A wire network of six cells at flux 1/3 per square

· 1 2 2 2 2
3 3 2 2 4 ·
5 · 2 2 · ·
6 · · · · ·

Equal digits mark the unit squares of one cell, and thin wires follow the cells' outlines. With f = 1/3 flux quanta per square, bound the lowest eigenvalue λ of (−i d/ds − a)², where a is the vector potential along a wire and junctions are Kirchhoff. In a superconductor, λ sets the Little–Parks shift of Tc.

Bounds are rounded outwards (lower ones down, upper ones up). Percentages come from the printed bounds.

From the picture's lower left corner, the junctions are at A(2, 4), B(1, 3), C(2, 3), D(5, 3), E(0, 2), F(1, 2), G(2, 2), H(4, 2), I(0, 1), J(1, 1). A ring of length P whose flux is δ from an integer costs at least (2πδ/P)². Share out each wire's kinetic energy among rings:

cells enclosed | wires | P | flux | level | share | share×level ≥
1 | AB AC BC | 4 | 1/3 | π²/36 | 1/6 | 0.0456
2 | AC AD CG DH′ GH | 14 | 8/3 | π²/441 | 5/6 | 0.0186
3 | BC BE CG EF FG | 6 | 2/3 | π²/81 | 1/6 | 0.0203
4 | DH DH′ | 4 | 1/3 | π²/36 | 1/6 | 0.0456
5 | EF EI FJ IJ | 4 | 1/3 | π²/36 | 1/6 | 0.0456
6 | IJ IJ′ | 4 | 1/3 | π²/36 | 1/6 | 0.0456
1, 2, 3, 4, 5 | AB AD BE DH EI FG FJ GH IJ | 20 | 13/3 | π²/900 | 1/6 | 0.0018

No wire's shares may exceed 1 in all, and each wire collects share×level from every ring through it. The phase θ is for later.

wire | cells beside it | ℓ | θ = 2πf∫x dy | share used | cost per probability
AB | 1 | 2 | −2π/3 | 1/3 | 0.0456 + 0.0018 = 0.0474
AC | 1, 2 | 1 | −4π/3 | 1 | 0.0456 + 0.0186 = 0.0642
AD | 2 | 6 | −4π | 1 | 0.0186 + 0.0018 = 0.0204
BC | 1, 3 | 1 | 0 | 1/3 | 0.0456 + 0.0203 = 0.0659
BE | 3 | 2 | 0 | 1/3 | 0.0203 + 0.0018 = 0.0221
CG | 2, 3 | 1 | −4π/3 | 1 | 0.0186 + 0.0203 = 0.0389
DH | 4 | 2 | −10π/3 | 1/3 | 0.0456 + 0.0018 = 0.0474
DH′ | 2, 4 | 2 | −8π/3 | 1 | 0.0186 + 0.0456 = 0.0642
EF | 3, 5 | 1 | 0 | 1/3 | 0.0203 + 0.0456 = 0.0659
EI | 5 | 1 | 0 | 1/3 | 0.0456 + 0.0018 = 0.0474
FG | 3 | 1 | 0 | 1/3 | 0.0203 + 0.0018 = 0.0221
FJ | 5 | 1 | −2π/3 | 1/3 | 0.0456 + 0.0018 = 0.0474
GH | 2 | 4 | 4π/3 | 1 | 0.0186 + 0.0018 = 0.0204
IJ | 5, 6 | 1 | 0 | 1/2 | 0.0456 + 0.0456 + 0.0018 = 0.0930
IJ′ | 6 | 3 | 2π/3 | 1/6 | 0.0456

The cheapest wire bounds the whole, so λ ≥ 0.0204, set by AD and GH. From above, London's trial state has constant modulus. If its phase winds (0, 3, 1, 0, 0, 0) times around the cells, its loop currents 2πj obey Kirchhoff's equations, with lengths as resistances and winding − flux as the source:

4j₁ − j₂ − j₃ = −1/3
−j₁ + 14j₂ − j₃ − 2j₄ = 3 − 8/3
−j₁ − j₂ + 6j₃ − j₅ = 1 − 2/3
−2j₂ + 4j₄ = −1/3
−j₃ + 4j₅ − j₆ = −1/3
−j₅ + 4j₆ = −1/3

Thus j ≈ (−0.07417, 0.00923, 0.02743, −0.07872, −0.10380, −0.10928), and Σj×(right side) ≈ 0.13421. Times 4π², over the total length 29, this gives λ ≤ 0.1828. The windings (0, 3, 1, 0, 0, 1) give the next-lowest value, 0.2494.

Solving on each wire gives an exact count. The levels below k² number Σ⌊kℓ/π⌋ plus the negative pivots of the Hermitian matrix with diagonal Σ cot kℓ and off-diagonals −Σexp(iθ)/sin kℓ.

Here every kℓ is below π, so only the pivots count.

k | pivots, A to J | count
0.3279 | 3.82, 4.84, 4.79, 1.66, 6.41, 7.31, 2.53, 0.290, 3.43, 0.069 | 0
0.328 | 3.82, 4.83, 4.79, 1.66, 6.41, 7.31, 2.52, 0.285, 3.40, −0.040 | 1

The count gives 0.107518 ≤ λ ≤ 0.107584. The rings reach 19% of that upper bound, and London's exceeds it by 70%.

The three methods at this and other fields:

flux f | rings' bound, best shares | λ | London's bound | windings
1/16 | 0.0149 | 0.0305 to 0.0306 | 0.0317 | (0, 1, 0, 0, 0, 0)
1/8 | 0.0227 | 0.0393 to 0.0394 | 0.0538 | (0, 1, 0, 0, 0, 0)
3/16 | 0.0388 | 0.0724 to 0.0725 | 0.121 | (0, 2, 0, 0, 0, 0)
1/4 | 0.0341 | 0.0824 to 0.0825 | 0.132 | (0, 2, 1, 0, 0, 0)
1/3 | 0.0210 | 0.107518 to 0.107584 | 0.183 | (0, 3, 1, 0, 0, 0)
3/8 | 0.0295 | 0.123 to 0.124 | 0.232 | (0, 3, 1, 0, 0, 0)
1/2 | 0.0454 | 0.142 to 0.143 | 0.309 | (0, 4, 1, 1, 1, 0)